A Delsarte–Yudin test of the axes through an eigenspace embedding of the doubly truncated Witt graph as a ground state of 1/r⁴ on ℝP²⁰

N = 330 undirected axes in ℝ²¹ act as classical particles. Two at an angle θ have the distance r = sin θ. The energy E sums 1/r⁴ over all 54285 pairs, and E₀ is its minimum. The candidate is the axes through the vertices of the doubly truncated Witt graph, which is distance-regular with intersection array {7, 6, 4, 4; 1, 1, 1, 6}, projected on the eigenspace −4 of its adjacency matrix and normalized.

Bounds are rounded outwards (lower ones down, upper ones up). Unlike other decimals, differences from a bound (also as percentages) use its printed value.

A vertex has 7, 42, 168, 112 others at graph distances 1, 2, 3, 4. The eigenvalue equation for the inner products t_i at distance i reads 7t₁ = −4, 1 + 6t₂ = −4t₁, t₁ + 2t₂ + 4t₃ = −4t₂, t₂ + 2t₃ + 4t₄ = −4t₃, so they are −4/7, 3/14, −5/28, 3/14. Their squares sum to 110/7 over all vertices, which confirms the dimension 330/(110/7) = 21. For axes these inner products are squared.

With t = cos²θ, a pair has f(t) = 1/(1 − t)². The zonal polynomials of ℝP²⁰ are P₁ = (21t − 1)/20, P₂ = (575t² − 138t + 3)/440, P₃ = (1305t³ − 675t² + 75t − 1)/704, P₄ = (267003t⁴ − 226548t³ + 54810t² − 3780t + 35)/91520, P₅ = (365893t⁵ − 445005t⁴ + 178002t³ − 26970t² + 1305t − 9)/73216, … Decimals are calculated from unrounded values, and then rounded.
t | partners n | f | P₁ | P₂ | P₃ | P₄ | P₅
25/784 | 168 | 614656/576081 | −37/2240 | −0.0018542 | 0.0010618 | −0.00040289 | 0.00014359
9/196 | 154 | 38416/34969 | −1/560 | −7419/1536640 | 0.0016292 | −0.00047806 | 0.00012822
16/49 | 7 | 2401/1089 | 41/140 | 4201/96040 | −0.0043268 | −0.0022652 | 0.00051923
So E/N = ½ Σ n f = 181.9316. The candidate's structure factors S_k = 1 + Σ n P_k are S₁ = 0, S₂ = 22055/87808, S₃ = 1.3990, S₄ = 0.84284, S₅ = 1.0475, so it's a 1-design. Any configuration's S_k are sums of squares, and for h = Σ c_k P_k,
2E/N = 330c₀ − h(1) + Σ n (f − h) + Σ_(k≥1) c_k S_k.
A bound needs h ≤ f and c₁, c₂, … ≥ 0.

Interpolating f at its own 25/784, 25/784, 9/196, 9/196, 16/49, 16/49 gives Newton coefficients 614656/576081, 2.204209, 3.482429, 4.87858, 9.828245, 18.43074, and h = 1.121426 + 3.02434 P₁ + 5.705967 P₂ + 8.255757 P₃ + 8.006285 P₄ + 3.688032 P₅. It proves E₀/N ≥ 170.13, and misses the candidate by (c₂S₂ + c₃S₃ + c₄S₄ + c₅S₅)/2 ≈ 11.8.

In an ideal 2-design, the 329 partners would have Σt = 103/7, Σt² = 169/161. Radau quadrature puts them at 0 and the root of 2369t − 169, that is at 0, 0.0713, with weights 122.74, 206.26. Let h touch f nearby. The divided differences of f at 0, 1/10, 1/10 are
order 0: 1, 100/81, 100/81
order 1: 190/81, 2000/729
order 2: 2900/729
Newton's products expand as
t = 1/21 + (20/21) P₁
t(t − 1/10) = 1/690 + (2/15) P₁ + (88/115) P₂
So h = 393467/352107 + (42320/15309) P₁ + (51040/16767) P₂. The slack f − h = (100/729)t(t − 1/10)²(38 − 29t)/(1 − t)² is nonnegative on [0, 1). Hence E₀/N ≥ (330c₀ − h(1))/2 = (330 × 393467/352107 − 187/27)/2, and
180.918 ≤ E₀/N ≤ 181.932.

These bounds differ by 1.014, which is 40% of the 2.56 saved over random positions. Of the slack, 6.7% comes from t = 25/784, 5.6% from t = 9/196, 50.0% from t = 16/49 and 37.7% from S₂.

Lower degrees give 180.2 (degree 1, contacts at 0.045).